Contact forces on a line: energy bounds for AAABC with masses 1 : 1 : 1

Particles on a continuous line, at zero total momentum, have H = Σpᵢ²/2mᵢ − Σgᵢⱼ δ(xᵢ − xⱼ), with ħ = 1, masses m_A = 1, m_B = 1 and m_C = 1, and couplings g_AA = −1, g_AB = 3, g_AC = 2 and g_BC = 0. Like particles are bosons. Bound the bottom E of the spectrum of AAABC, and test its stability.

Bounds given as decimals are rounded outwards (lower ones down, upper ones up), and decimal values of ε down. Percentages come from the printed numbers.

Pairs. If the kinetic energy is shared out as Σaᵢⱼpᵢⱼ², with pᵢⱼ conjugate to xᵢ − xⱼ, each attractive pair contributes at least −g²/4a. With μ the reduced mass, the naive a = 1/(8μ) drops the pairs' overall motion, and Hall and Post's a = (mᵢ + mⱼ)/(2μΣm) does not. Their optimized version also mixes spectators' momenta into each pᵢⱼ (particles are numbered alphabetically). Percentages are gaps to the best upper bound, relative to its size.
The attractive pairs AB and AC get a = (1/4, 1/4) and E ≥ 3 × (−9) + 3 × (−4) = −39 (305%), or a = (2/5, 2/5) and E ≥ 3 × (−45/8) + 3 × (−5/2) = −195/8 (153%). With p₁₄ = (p₁ − p₄)/2 − (47/264)(p₂ + p₃) − (3/88)p₅ and p₁₅ = (p₁ − p₅)/2 − (8/163)(p₂ + p₃) + (11/163)p₄, the shares can be a = (0.73183, 0.54023), rounded down, and E ≥ −14.777 (54%).

Orderings. Cut space into the orderings of the particles, and split each contact's g into shares y and y′ for the two orderings that meet there. In one ordering, give the particles numbers u that step up by y from left to right. Completing the squares |∂ᵢΨ + 2mᵢuᵢΨ|², with Σmu shifted to 0, absorbs those shares and leaves the energy ε = −2[Σmu² − (Σmu)²/Σm], so E ≥ min ε. One choice is y = g/2. Another is Barta's, 2mᵢuᵢ = −∂ᵢ ln ψ for ψ = exp(−Σκᵢⱼ|xᵢ − xⱼ|) with κ = μg, and then ε is ψ's local energy. Mirror images are counted together.
Here κ = −1/2 (AA), 3/2 (AB), 1 (AC) and 0 (BC).
ordering | ε for y = g/2 | 2mu from ψ | its ε
AAABC | −17/5 | −3/2, −5/2, −7/2, 9/2, 3 | −25
AAACB | −8/5 | −3/2, −5/2, −7/2, 3, 9/2 | −25
AABAC | −113/5 | −3/2, −5/2, 3/2, −1/2, 3 | −10
AABCA | −38/5 | −3/2, −5/2, 3/2, 1, 3/2 | −7
AACAB | −77/5 | −3/2, −5/2, 1, −3/2, 9/2 | −16
AACBA | −7 | −3/2, −5/2, 1, 3/2, 3/2 | −7
ABAAC | −77/5 | −3/2, −3/2, 1/2, −1/2, 3 | −7
ABACA | −158/5 | −3/2, −3/2, 1/2, 1, 3/2 | −4
ACAAB | −10 | −3/2, −1, −1/2, −3/2, 9/2 | −13
BAAAC | −17/5 | −9/2, 3/2, 1/2, −1/2, 3 | −16
Halving is limited by ABACA, where u = (0, 3/2, 3, 4, 5) and E ≥ −2[209/4 − (27/2)²/5] = −158/5 (229%). Barta's choice is limited by AAABC, and gives E ≥ −25 (160%).

Best shares. Maximizing min ε, with y + y′ ≥ g at each contact, is a convex problem, whose solution is rounded here. The last column compares its multipliers with the orderings' probabilities in the best one-term trial state, each rounded so that they add up to 1.
ordering | y | ε | probability
AAABC | −0.5, −0.5, 2.67, −0.44 | −10.320 | 0.095 / 0.053
AAACB | −0.5, −0.5, 2.23, 0.44 | −10.320 | 0.065 / 0.039
AABAC | −0.5, 1.54, 0.33, 0.99 | −10.264 | 0.110 / 0.105
AABCA | −0.5, 1.95, −0.17, 1.01 | −10.298 | 0.119 / 0.145
AACAB | −0.5, 1.27, −0.23, 1.94 | −10.241 | 0.089 / 0.069
AACBA | −0.5, 1.64, 0.17, 1.06 | −10.301 | 0.107 / 0.129
ABAAC | 0.56, 1.46, −0.5, 1.33 | −10.333 | 0.110 / 0.126
ABACA | 0.76, 1.05, 0.36, 0.67 | −10.274 | 0.121 / 0.173
ACAAB | 0.48, 0.73, −0.5, 2.24 | −10.354 | 0.098 / 0.093
BAAAC | 2.44, −0.5, −0.5, 1.52 | −10.270 | 0.086 / 0.068
So E ≥ −10.354, and with six decimals in y, E ≥ −10.297 (7.0%, 0.1 s).

Upper bounds. The state exp(−Σ c × gap between neighbours) is continuous if each rate c depends only on the two groups that the gap separates, and an ordering then has weight Π1/c, as does its mirror image.
Barta's ψ has c = 3/2 (A|AABC), 9/2 (B|AAAC), 3 (C|AAAB), 4 (AA|ABC), 3 (AB|AAC), 5/2 (AC|AAB) and 15/2 (BC|AAA), and the weighted mean of its ε gives E ≤ −437/50. Rates (2.1, 3.9, 2.9, 4.3, 3.6, 3.2, 6.4) give −9.499, and a sum of six such terms gives −9.619 (8.9 s).

Result. The same method bounds the fragments, whose energies are the break-up thresholds. For the whole cluster, −10.297 ≤ E ≤ −9.619. The thresholds obey E(AABC) ≥ −7.060, E(AAAB) ≥ −5.857, E(AAB) + E(AC) ≥ −5.213 and E(AAC) + E(AB) ≥ −4.052, and the rest are no lower than the last, so AAABC is stable by at least 2.5.